Lowest level of a polyomino of 17 squares with repulsive, free and hard walls

· A B C ·
· D E F G
· H I J ·
K L M N ·
O · P Q ·

In the union of these 17 unit squares, a particle has the energy ∫|∇ψ|² + ∮αψ², so that ∂ψ/∂n + αψ = 0 on the boundary. Here α = ∞ (hard, ψ = 0) along the right of O; α = 0 (free, or Neumann) along the top of ABC, the left of P and the bottom of G; and α = 3 on every other wall. Bound the lowest eigenvalue λ, in the continuum. Also bound s = ∫ψ² over the walls with α = 3, for the normalized ground state.

Bounds are rounded outwards (lower ones down, upper ones up). Gaps and the bounds on s come from the printed numbers.

Along a straight run of squares, the energy per unit probability is at least the lowest level of an interval with the same length and end coefficients.

direction | runs | length | α at the ends | level ≥
along x | ABC, HIJ | 3 | 3, 3 | 0.741
along x | DEFG, KLMN | 4 | 3, 3 | 0.455
along x | O | 1 | 3, ∞ | 6.030
along x | PQ | 2 | 0, 3 | 0.455
along y | ADHL | 4 | 0, 3 | 0.131
along y | BEIMP, CFJNQ | 5 | 0, 3 | 0.086
along y | G | 1 | 0, 3 | 1.421
along y | KO | 2 | 3, 3 | 1.421

No square's two runs are cheaper than E's, so slicing gives λ ≥ 0.541.

From above, try a piecewise bilinear ψ with these corner values:

 ·  5 18 18  5  ·
 ·  5 17 17  6  0
 ·  4 14 15  7  2
 0  3 10 11  3  ·
 0  0  5  6  2  ·
 0  0  2  1  0  ·

Summed over A to Q, ∫|∇ψ|² = (940 + 6 + 868 + 754 + 40 + 552 + 196 + 480 + 102 + 480 + 36 + 316 + 156 + 286 + 0 + 100 + 120)/6 = 2716/3 and ∫ψ² = (5026 + 11028 + 5194 + 3976 + 8950 + 4830 + 604 + 2400 + 5676 + 3156 + 36 + 886 + 2382 + 1228 + 0 + 490 + 240)/36 = 28051/18. The integral of ψ² is 448/3 where α = 3. So λ ≤ 24360/28051 ≤ 0.8685.

Hersch's method gives each shared edge its own number p, and adds p∫ψ² over that edge to the energy on one side and −p∫ψ² on the other, which changes nothing in total. Each square then separates into intervals with these Robin coefficients at their ends (α at walls), and λ is at least the lowest square's level. The table gives each interval's two coefficients and its ground state, with rounded constants and coordinates measured within the square, and adds up the exact levels, each rounded down.

square | x ends: ground state | y ends: ground state | level ≥
A | (3, −0.42): sin(0.833x + 0.27) | (0.09, 0): cos(0.296(1−y)) | 0.693 + 0.087 = 0.780
B | (0.42, 0.32): cos(0.833x − 0.47) | (0.09, 0): cos(0.296(1−y)) | 0.694 + 0.087 = 0.781
C | (−0.32, 3): sin(0.939(1−x) + 0.30) | (−0.09, 0): cosh(0.305(1−y)) | 0.881 − 0.093 = 0.788
D | (3, −0.43): sin(0.821x + 0.27) | (0.22, −0.09): cos(0.325y − 0.60) | 0.674 + 0.105 = 0.779
E | (0.43, 0.3): cos(0.827x − 0.48) | (0.21, −0.09): cos(0.312y − 0.59) | 0.684 + 0.097 = 0.781
F | (−0.3, 1.01): sin(0.572(1−x) + 0.52) | (0.41, 0.09): cos(0.677y − 0.54) | 0.327 + 0.458 = 0.785
G | (−1.01, 3): sinh(0.797(1−x) + 0.27) | (0, 3): cos(1.19y) | −0.636 + 1.421 = 0.785
H | (3, −0.41): sin(0.844x + 0.27) | (0.37, −0.22): cos(0.256y − 0.97) | 0.713 + 0.065 = 0.778
I | (0.41, 0.28): cos(0.805x − 0.47) | (0.45, −0.21): cos(0.367y − 0.89) | 0.648 + 0.134 = 0.782
J | (−0.28, 3): sin(0.977(1−x) + 0.31) | (0.4, −0.41): cosh(0.418y + 1.9) | 0.954 − 0.175 = 0.779
K | (3, −1.7): sinh(1.67x + 0.63) | (2.29, 3): sin(1.89(1−y) + 0.56) | −2.775 + 3.570 = 0.795
L | (1.7, −0.63): sinh(0.0271x + 0.016) | (3, −0.37): sin(0.888y + 0.29) | −0.001 + 0.788 = 0.787
M | (0.63, 0.39): cos(0.964x − 0.58) | (0.55, −0.45): sinh(0.378y + 0.84) | 0.928 − 0.143 = 0.785
N | (−0.39, 3): sin(0.867(1−x) + 0.28) | (0.73, −0.4): sin(0.185y + 0.25) | 0.751 + 0.034 = 0.785
O | (3, ∞): sin(2.46(1−x)) | (3, −2.29): sinh(2.28y + 1.0) | 6.030 − 5.215 = 0.815
P | (0, 0.39): cos(0.587x) | (3, −0.55): sin(0.659y + 0.22) | 0.344 + 0.434 = 0.778
Q | (−0.39, 3): sin(0.867(1−x) + 0.28) | (3, −0.73): sin(0.213y + 0.071) | 0.751 + 0.045 = 0.796

Hence λ ≥ 0.778, set by H and P. Subdividing tightens this. Each row below uses the optimal p on its grid for the lower bound, and Rayleigh–Ritz with piecewise biquadratic functions for the upper one. Graded parts grow as 1:3:5:… from both ends.

parts per side | numbers p | functions | lower | upper | gap/upper | time
1 | 23 | 88 | 0.783 | 0.803 | 2.5% | 10 ms
2 equal | 114 | 312 | 0.7912 | 0.7994 | 1.0% | 30 ms
4 graded | 500 | 1168 | 0.7956 | 0.7981 | 0.31% | 70 ms
8 graded | 2088 | 4512 | 0.79699 | 0.79775 | 0.095% | 0.4 s
16 graded | 8528 | 17728 | 0.79743 | 0.79768 | 0.031% | 1.4 s

If α = 3 is changed to β, the old ground state shows that the new level is at most 0.79768 + (β − 3)s.

β | lower | upper | hence
1.5 | 0.61237 | 0.61285 | s ≤ 0.124
2.7 | 0.77106 | 0.77146 | s ≤ 0.0888
3.3 | 0.82022 | 0.82061 | s ≥ 0.0751
4.5 | 0.88863 | 0.88906 | s ≥ 0.0606

The best biquadratic trial state has s = 0.0816, with 42.1% along the left of ADH, 21.8% along the right of C, 20.0% along the right of JNQ, 5.6% along the top of G and 10.5% along the other six.